Temple's inequality by Wick ordering in two dimensions

(a) A particle in two dimensions has H = −∇² + V with V = x⁴/10 − x²y²/5 + 2y⁴ + x² (ħ²/2m = 1). E₀ is its lowest energy. Enclose E₀ from the mean and variance of H in a Gaussian.
(b) As in (a), with V = x⁴/4 − x²y²/5 + 2y⁴ + x².
(c) As in (a), with V = x⁴ − x²y²/5 + 2y⁴ + x².

Bounds are rounded outwards (lower ones down, upper ones up), and energy variances are rounded up. Gaps and percentages come from the rounded numbers as printed.

(a) The ground state is unchanged by every reversal of coordinates that keeps V; let E₁ be the next such level. With V₀ = x² + y²,
  V − V₀ = (1/10)(x² − y²)² + (19/10)(y² − 5/19)² − 5/38
V₀'s first such excited state is the one that grows as x² times its Gaussian, at 1 + 1 + 2 + 2 = 6, so E₁ ≥ 6 − 5/38 > 29/5 = ρ. If E₁ ≥ ρ, then (H − E₀)(H − ρ) ≥ 0, so a state of mean energy η < ρ and variance σ² gives Temple's bounds η − σ²/(ρ − η) ≤ E₀ ≤ η.

If a Gaussian φ² gives x the variance α, the Wick powers :x²: = x² − α, :x³: = x³ − 3αx and :x⁴: = x⁴ − 6αx² + 3α² are orthogonal, with ⟨(:xⁿ:)²⟩ = n!αⁿ. Mixed powers are their products. In them, the constant term of Hφ/φ is η and the rest gives σ².

Take φ = e^(−x²/2 − y²), with variances (1/2, 1/4). Then
  Hφ/φ = x⁴/10 − x²y²/5 + 2y⁴ − 4y² + 3
    = (1/10):x⁴: − (1/5):x²y²: + 2:y⁴: + (1/4):x²: − (11/10):y²: + 97/40
  σ² = (1/10)²(3/2) + (1/5)²(1/16) + 2²(3/32) + (1/4)²(1/2) + (11/10)²(1/8) ≤ 0.575
with 65% of that from :y⁴:. So η = 97/40 and E₀ ≥ 97/40 − 0.575/(29/5 − 97/40) = 487/216 > 2.254.

So 2.254 ≤ E₀ ≤ 2.425, a gap of 7.2% of the zero-point energy. Numerically (uncertified) E₀ ≈ 2.3750. On the same scale the lower bound misses it by 5.1%, and the upper by 2.1%.

(b) With V₀ = 9x²/4 + 9y²/4,
  V − V₀ = (1/4)(x² − 2y²/5 − 5/2)² + (49/25)(y² − 275/392)² − 7925/3136
V₀'s first such excited state is the one that grows as x² times its Gaussian, at 3/2 + 3/2 + 3 + 3 = 9, so E₁ ≥ 9 − 7925/3136 > 32/5 = ρ.

Take φ = e^(−x²/2 − y²), with variances (1/2, 1/4). Then
  Hφ/φ = x⁴/4 − x²y²/5 + 2y⁴ − 4y² + 3
    = (1/4):x⁴: − (1/5):x²y²: + 2:y⁴: + (7/10):x²: − (11/10):y²: + 203/80
  σ² = (1/4)²(3/2) + (1/5)²(1/16) + 2²(3/32) + (7/10)²(1/2) + (11/10)²(1/8) ≤ 0.868
with 43% of that from :y⁴:. So η = 203/80 and E₀ ≥ 203/80 − 0.868/(32/5 − 203/80) > 2.312.

Take φ = e^(−5x²/8 − y²), with variances (2/5, 1/4). Then
  Hφ/φ = x⁴/4 − x²y²/5 + 2y⁴ − 9x²/16 − 4y² + 13/4
    = (1/4):x⁴: − (1/5):x²y²: + 2:y⁴: − (1/80):x²: − (27/25):y²: + 5/2
  σ² = (1/4)²(384/625) + (1/5)²(1/25) + 2²(3/32) + (1/80)²(8/25) + (27/25)²(1/8) ≤ 0.561
with 67% of that from :y⁴:. So η = 5/2 and E₀ ≥ 5/2 − 0.561/(32/5 − 5/2) = 3063/1300 > 2.356.

So 2.356 ≤ E₀ ≤ 2.500, a gap of 5.9% of the zero-point energy. Numerically (uncertified) E₀ ≈ 2.4545. On the same scale the lower bounds 2.312 and 2.356 miss it by 5.8% and 4.0%, and the upper bounds 2.538 and 2.500 by 3.4% and 1.9%.

(c) With V₀ = 9x²/4 + 9y²/4,
  V − V₀ = (x² − y²/10 − 5/8)² + (199/100)(y² − 475/796)² − 875/796
V₀'s first such excited state is the one that grows as x² times its Gaussian, at 3/2 + 3/2 + 3 + 3 = 9, so E₁ ≥ 9 − 875/796 > 79/10 = ρ.

Take φ = e^(−x² − y²), with variances (1/4, 1/4). Then
  Hφ/φ = x⁴ − x²y²/5 + 2y⁴ − 3x² − 4y² + 4
    = :x⁴: − (1/5):x²y²: + 2:y⁴: − (31/20):x²: − (21/20):y²: + 14/5
  σ² = (3/32) + (1/5)²(1/64) + 2²(3/32) + (31/20)²(1/8) + (21/20)²(1/8) ≤ 0.908
with 41% of that from :y⁴:. So η = 14/5 and E₀ ≥ 14/5 − 0.908/(79/10 − 14/5) = 3343/1275 > 2.621.

Take φ = e^(−5x²/6 − y²), with variances (3/10, 1/4). Then
  Hφ/φ = x⁴ − x²y²/5 + 2y⁴ − 16x²/9 − 4y² + 11/3
    = :x⁴: − (1/5):x²y²: + 2:y⁴: − (1/36):x²: − (53/50):y²: + 829/300
  σ² = (243/1250) + (1/5)²(9/400) + 2²(3/32) + (1/36)²(9/50) + (53/50)²(1/8) ≤ 0.711
with 53% of that from :y⁴:. So η = 829/300 and E₀ ≥ 829/300 − 0.711/(79/10 − 829/300) > 2.624.

So 2.624 ≤ E₀ ≤ 2.764, a gap of 5.2% of the zero-point energy. Numerically (uncertified) E₀ ≈ 2.7105. On the same scale the lower bounds 2.621 and 2.624 miss it by 3.3% and 3.2%, and the upper bounds 2.800 and 2.764 by 3.3% and 2.0%.